Borromean windows of AABC and its parts, in Morse wells

Particles move in the three-dimensional continuum at zero total momentum, with H = Σkᵢpᵢ² + gΣxᵢⱼ v(rᵢⱼ), p = −i∇ and v(r) = exp(−2r) − exp(−r). Here k = ħ²/2m is 1 for A, 1/2 for B and 1 for C, and x is 0.67 for AA, 1 for AB, 0.93 for AC and 0 for BC. Like particles are bosons. For AAB, AAC, ABC and AABC, numbered as written, bound the critical g above which H has negative spectrum. Which can be bound while none of their parts is?

Bounds are rounded outwards (lower ones down, upper ones up), which can only narrow a proved window. The table's ratios come from the printed bounds, and are also rounded outwards.

Counting nodes at zero energy shows that p² + gv first binds at g₀ ∈ [1.8283, 1.8284]. So a pair binds at g₀(kᵢ + kⱼ)/x, which is in [5.457, 5.458] for AA, [2.742, 2.743] for AB and [3.931, 3.933] for AC.
If the kinetic energy T is at least Σaᵢⱼpᵢⱼ², with each pᵢⱼ conjugate to rᵢⱼ, then H ≥ 0 for g ≤ g₀ min(a/x). The naive shares (kᵢ + kⱼ)/(number of bodies − 1) drop each pair's overall motion, and Hall and Post's (kᵢ + kⱼ)(mᵢ + mⱼ)/Σm do not. Better still, take a simplex with squared edges Dᵢⱼ, put (Dⱼₗ − Dᵢₗ)/2Dᵢⱼ of each spectator's pₗ into pᵢⱼ, match T whenever pᵢ = −pⱼ and the rest vanish, and tune D until a is nearly proportional to x. Shares and their equations are exact rationals, used unrounded, and decimals of a/x are rounded down. In the other direction, a trial state has negative energy above g = ⟨T⟩/⟨−Σxv⟩.

AAB. For AA and AB, the naive a/x = (1.492, 3/4) gives 1.371, and Hall and Post's (1.492, 9/8) gives 2.056. Edges D₁₂ = 41 and D₁₃ = 29 give p₁₂ = (p₁ − p₂)/2 and p₁₃ = (p₁ − p₃)/2 − (6/29)p₂. Matching needs
a₁₂ + 0.9994 a₁₃ ≈ 2
(1/4) a₁₂ + 1.0859 a₁₃ ≈ 1.5
so T ≈ 0.8046 p₁₂² + 1.196 (p₁₃² + p₂₃²). Now a/x ≥ (1.200, 1.196), and nothing binds up to 2.186. A Gaussian with ⟨r²⟩ ≈ (25.5, 18.3) has ⟨T⟩ ≤ 0.3658 and ⟨Σxv⟩ ≤ −0.1123, so its energy is negative from g = 3.258.

AAC. For AA and AC, the naive a/x = (1.492, 1.075) gives 1.965, and Hall and Post's (1.990, 1.433) gives 2.619. Edges D₁₂ = 25 and D₁₃ = 22 give p₁₂ = (p₁ − p₂)/2 and p₁₃ = (p₁ − p₃)/2 − (3/44)p₂. Matching needs
a₁₂ + (625/968) a₁₃ = 2
(1/4) a₁₂ + (2297/1936) a₁₃ = 2
so T = (1396/1323) p₁₂² + (1936/1323) (p₁₃² + p₂₃²). Now a/x ≥ (1.574, 1.573), and nothing binds up to 2.875. A Gaussian with ⟨r²⟩ ≈ (21.3, 18.9) has ⟨T⟩ ≤ 0.4604 and ⟨Σxv⟩ ≤ −0.1077, so its energy is negative from g = 4.275.

ABC. For AB and AC, the naive a/x = (3/4, 1.075) gives 1.371, and Hall and Post's (9/8, 1.075) gives 1.965. Edges D₁₂ = 34, D₁₃ = 568 and D₂₃ = 559 give p₁₂ = (p₁ − p₂)/2 − (9/68)p₃, p₁₃ = (p₁ − p₃)/2 + (525/1136)p₂ and p₂₃ = (p₂ − p₃)/2 + (267/559)p₁. Matching needs
a₁₂ + 0.0014 a₁₃ + 0.00050 a₂₃ ≈ 1.5
0.3999 a₁₂ + a₁₃ + 0.9558 a₂₃ ≈ 2
0.1352 a₁₂ + 0.9257 a₁₃ + a₂₃ ≈ 1.5
so T ≈ 1.498 p₁₂² + 1.396 p₁₃² + 0.005057 p₂₃². Now a/x ≥ (1.497, 1.501), and nothing binds up to 2.736.

AABC. For AA, AB and AC, the naive a/x = (0.9950, 1/2, 0.7168) gives 0.914, and Hall and Post's (1.194, 9/10, 0.8602) gives 1.572. Edges D₁₂ = 82, D₁₃ = 61, D₁₄ = 117 and D₃₄ = 111 give p₁₂ = (p₁ − p₂)/2, p₁₃ = (p₁ − p₃)/2 − (21/122)p₂ − (3/61)p₄, p₁₄ = (p₁ − p₄)/2 + (35/234)p₂ + (25/117)p₃ and p₃₄ = (p₃ − p₄)/2 + (28/111)(p₁ + p₂). Matching needs
a₁₂ + 0.9035 a₁₃ + 0.2456 a₁₄ ≈ 2
(1/4) a₁₂ + 1.1075 a₁₃ + 0.0861 a₁₄ + 0.0614 a₃₄ ≈ 1.5
(1/4) a₁₂ + 0.3167 a₁₃ + 1.4219 a₁₄ + 0.5659 a₃₄ ≈ 2
0.4065 a₁₃ + 1.0187 a₁₄ + a₃₄ ≈ 1.5
so T ≈ 0.7493 p₁₂² + 1.105 (p₁₃² + p₂₃²) + 1.027 (p₁₄² + p₂₄²) + 0.004957 p₃₄². Now a/x ≥ (1.118, 1.105, 1.103), and nothing binds up to 2.016. A Gaussian with ⟨r²⟩ ≈ (21.0, 16.2, 26.2, 25.5) has ⟨T⟩ ≤ 0.5648 and ⟨Σxv⟩ ≤ −0.1863, so its energy is negative from g = 3.032.

Sums of correlated Gaussians (their number and time in brackets) give upper bounds. A cluster also has negative spectrum once any part of it does, which gives the better upper bound 2.743 for ABC (from AB). The last column is the critical g relative to the g at which one of the cluster's pairs first binds, so it is at most 1.
cluster | critical g ≥ | ≤, small basis | ≤, large basis | ratio
AAB | 2.186 | 2.574 (8, 0.2 s) | 2.556 (32, 2.2 s) | [0.796, 0.933]
AAC | 2.875 | 3.440 (8, 0.2 s) | 3.420 (32, 2.4 s) | [0.730, 0.871]
ABC | 2.736 | 2.759 (8, 0.2 s) | 2.748 (32, 1.3 s) | [0.997, 1.000]
AABC | 2.016 | 2.532 (10, 0.5 s) | 2.503 (48, 10 s) | [0.734, 0.913]
AAB is bound with no bound part for 2.556 < g ≤ 2.742. AAC is bound with no bound part for 3.420 < g ≤ 3.931. For ABC no window below the pair's 2.742 is proved. AABC has negative spectrum before any pair does, but AAB is only excluded up to 2.186, so which of them binds first is undecided.